Particular solutions in a convex hexagon

The vertices are A(2, 0), B(4, 0), C(5, 2), D(4, 4), E(0, 3) and F(0, 1), anticlockwise. Enclose the lowest eigenvalues of the continuum −∇² with hard walls.

Bounds are rounded outwards (lower ones down, upper ones up), and the relative error ε is rounded up.

In polar coordinates about a corner, with θ = 0 on the next side and continuous across the polygon, write [ν] = J_ν(1.15r) sin νθ. If ν is a multiple of 180°/angle, this vanishes on both adjacent sides. The sum u of the terms below solves −∇²u = 1.15²u exactly, and is fitted to be small on the walls. Every fit starts from an accurate finite-element estimate of the level.

corner | angle | terms | r, θ at (2.5, 2) | value there
A | 153.43° | 0.99[1.173] + 4.11[2.346] + 2.58[3.519] | 2.062, 76.0° | 0.2941
B | 116.57° | 3.26[1.544] + 8.29[3.088] − 3.15[4.633] | 2.500, 63.4° | 1.1692
C | 126.87° | 1.99[1.419] − 5.38[2.838] − 16.3[4.256] | 2.500, 63.4° | 2.4030
D | 102.53° | −3.2[1.756] − 3.71[3.511] | 2.500, 39.1° | −1.9684
E | 104.04° | 1.04[1.730] + 1.5[3.460] | 2.693, 68.2° | 0.1558
F | 116.57° | 1.68[1.544] − 9.52[3.088] + 6.09[4.633] | 2.693, 48.4° | −1.0533

side | u at its midpoint, corner by corner | proved bound on its size along the side
AB | −0.119 + 0.848 + 0.224 − 0.956 = −0.003 | 0.023
BC | 2.1588 + 0.2570 − 0.6085 − 1.8061 = 0.0012 | 0.014
CD | 1.139 + 2.627 − 0.500 − 3.257 = 0.009 | 0.034
DE | −1.535 + 1.103 − 3.349 + 3.737 = −0.044 | 0.045
EF | −0.5986 − 4.2008 + 5.7163 − 0.9069 = 0.0100 | 0.012
FA | −1.449 + 1.554 − 0.752 + 0.649 = 0.002 | 0.025

On the disc of radius 1.55 about (2.5, 2), the angular mean of u is 1.000 J₀(1.15r), whose square integrates to 1.000²π×1.55²(J₀² + J₁²), with J₀ = 0.350 and J₁ = 0.581 at the rim. So ‖u‖ ≥ 1.86. Then ε = (wall maximum)√area/‖u‖ ≤ 0.045√15/1.86 ≤ 0.094, and Moler–Payne puts a level between 1.15²/(1 ± ε), in [1.20, 1.46]. It is λ₁, since finite elements prove λ₂ ≥ 2.79. Longer sums, with the wavenumber refitted, give:

terms | relative error ε | lower | upper | time
24 | 0.0034 | 1.3084 | 1.3175 | 0.2 s
32 | 0.00030 | 1.31254 | 1.31334 | 0.3 s
40 | 2.3×10⁻⁵ | 1.312906 | 1.312967 | 0.4 s
48 | 3.4×10⁻⁶ | 1.3129320 | 1.3129410 | 0.4 s

With one corner left out and all 40 terms placed at the others, ε is 0.019 without A (ν = 1.173), 0.0086 without C (ν = 1.419), 0.0065 without B (ν = 1.544), 0.0048 without F (ν = 1.544), 0.0025 without E (ν = 1.730) and 0.0023 without D (ν = 1.756).

Higher levels are enclosed in the same way, and numbered by finite-element bounds on their neighbours.

level | the one before ≤ | the next ≥ | ε, 48 terms | enclosure
2 | 1.32 | 3.69 | 1.1×10⁻⁶ | 2.8157409 to 2.8157472
3 | 2.82 | 5.02 | 4.2×10⁻⁶ | 3.730090 to 3.730123
4 | 3.74 | 5.72 | 1.1×10⁻⁵ | 5.08702 to 5.08714